Quantum Max Cut on a heptagonal antiprism

On 14 qubits, hᵢⱼ = (1 − SWAPᵢⱼ)/2 projects on a singlet. Bound the top eigenvalue λ of Σ hᵢⱼ over the 28 edges 1–2, 1–7, 1–8, 1–9, 2–3, 2–9, 2–10, 3–4, 3–10, 3–11, 4–5, 4–11, 4–12, 5–6, 5–12, 5–13, 6–7, 6–13, 6–14, 7–8, 7–14, 8–9, 8–14, 9–10, 10–11, 11–12, 12–13, 13–14.

Bounds are rounded outwards (lower ones down, upper ones up). Percentages come from the printed bounds, and the share of λ that the matching achieves is rounded down.

Any state's score bounds λ from below. A maximum cut, {1,3,5,7,9,11,13,14} | {2,4,6,8,10,12}, misses 1–7, 1–9, 2–10, 3–11, 4–12, 5–13, 7–14, 13–14, and scores 20/2 as a product state. Singlets on the matching 1–9, 2–10, 3–11, 4–12, 5–13, 6–14, 7–8 leave 1/4 on the other edges, and score 7 + 21/4 = 12.25.

From above, a star of d edges has Σh ≤ (d+1)/2, so the positive parts of 2⟨h⟩ − 1 form a fractional matching. Its dual, yᵢ + yⱼ ≥ 1 with y = 1/2 on every vertex, gives λ ≤ (28 + 7)/2 = 17.5.

Squares of Hermitian operators are nonnegative, and expand by h² = h and {hᵢⱼ, hᵢₖ} = (hᵢⱼ + hᵢₖ − hⱼₖ)/2. Images are under the 28 symmetries generated by (1 2)(3 7)(4 6)(8 10)(11 14)(12 13), (1 7 6 5 4 3 2)(8 14 13 12 11 10 9) and (1 8 7 14 6 13 5 12 4 11 3 10 2 9).
  (10 − 5(h₁,₂ + h₁,₇) − 4(h₁,₈ + h₁,₉))² = 100 − 42.5(h₁,₂ + h₁,₇) − 36(h₁,₈ + h₁,₉) − 12.5h₂,₇ − 10(h₂,₈ + h₂,₉ + h₇,₈ + h₇,₉) − 8h₈,₉, weight 3, 14 images
  (3 − 2(h₁,₂ + h₁,₉ + h₂,₉))² = 9 − 6(h₁,₂ + h₁,₉ + h₂,₉), weight 1, 14 images
The weighted sum is ≥ 0, with constant 14×3×100 + 14×9 = 4326. Dropping non-edges, each coefficient of −h should reach 288:
  14 edges like 1–2: 2×3×42.5 + 3×8 + 6 = 285, short by 3 each
  14 edges like 1–8: 2×3×36 + 2×3×10 + 2×6 = 288
Since h ≤ 1, λ ≤ (4326 + 42)/288 < 15.1667.

Diagonalization certifies 13.9318 ≤ λ ≤ 13.9319. Measured from the lower end, the stars are 26% off and these squares 8.9%. At level k of a hierarchy, a semidefinite program finds the best sum of squares of degree-k polynomials in Paulis or swaps:
  Pauli level 1 (7 moments): λ ≤ 18.7967, 35% off
  swap level 1 (145 moments, 0.1 s): λ ≤ 14.4106, 3.4% off
  Pauli level 2 (145 moments, 0.3 s): λ ≤ 14.1278, 1.4% off

Uncertified ⟨h⟩ at swap level 1 (in brackets, the top eigenstate), for one edge of each symmetry class: 0.66 (0.62) on 1–2, 0.37 (0.38) on 1–8. The relaxation puts 7.518 on the 21 pairs within {1…7}, where a total spin ≥ 1/2 allows (7 − 1)(7 + 3)/8 = 7.5. That constraint with its symmetry images gains almost nothing.

Total spin 7 scores 0. For each lower total spin S, the top eigenvalue, and its bound from swap level 1 with ⟨hS²⟩ = S(S+1)⟨h⟩ imposed:
  S = 6, irrep [13,1], dimension 14 − 1 = 13: x/2 ≈ 3.123, where x³ − 14x² + 63x − 91 = 0; bound 3.464
  S = 5, irrep [12,2], dimension 91 − 14 = 77: 6.037; bound 6.670
  S = 4, irrep [11,3], dimension 364 − 91 = 273: 8.574; bound 9.264
  S = 3, irrep [10,4], dimension 1001 − 364 = 637: 10.700; bound 11.323
  S = 2, irrep [9,5], dimension 2002 − 1001 = 1001: 12.283; bound 12.867
  S = 1, irrep [8,6], dimension 3003 − 2002 = 1001: 13.355; bound 13.896
  S = 0, irrep [7,7], dimension 3432 − 3003 = 429: 13.932; bound 14.411
Only S = 0 has a bound reaching λ.

By the printed squares alone, the matching achieves 12.25/15.1667 ≥ 80.7% of λ.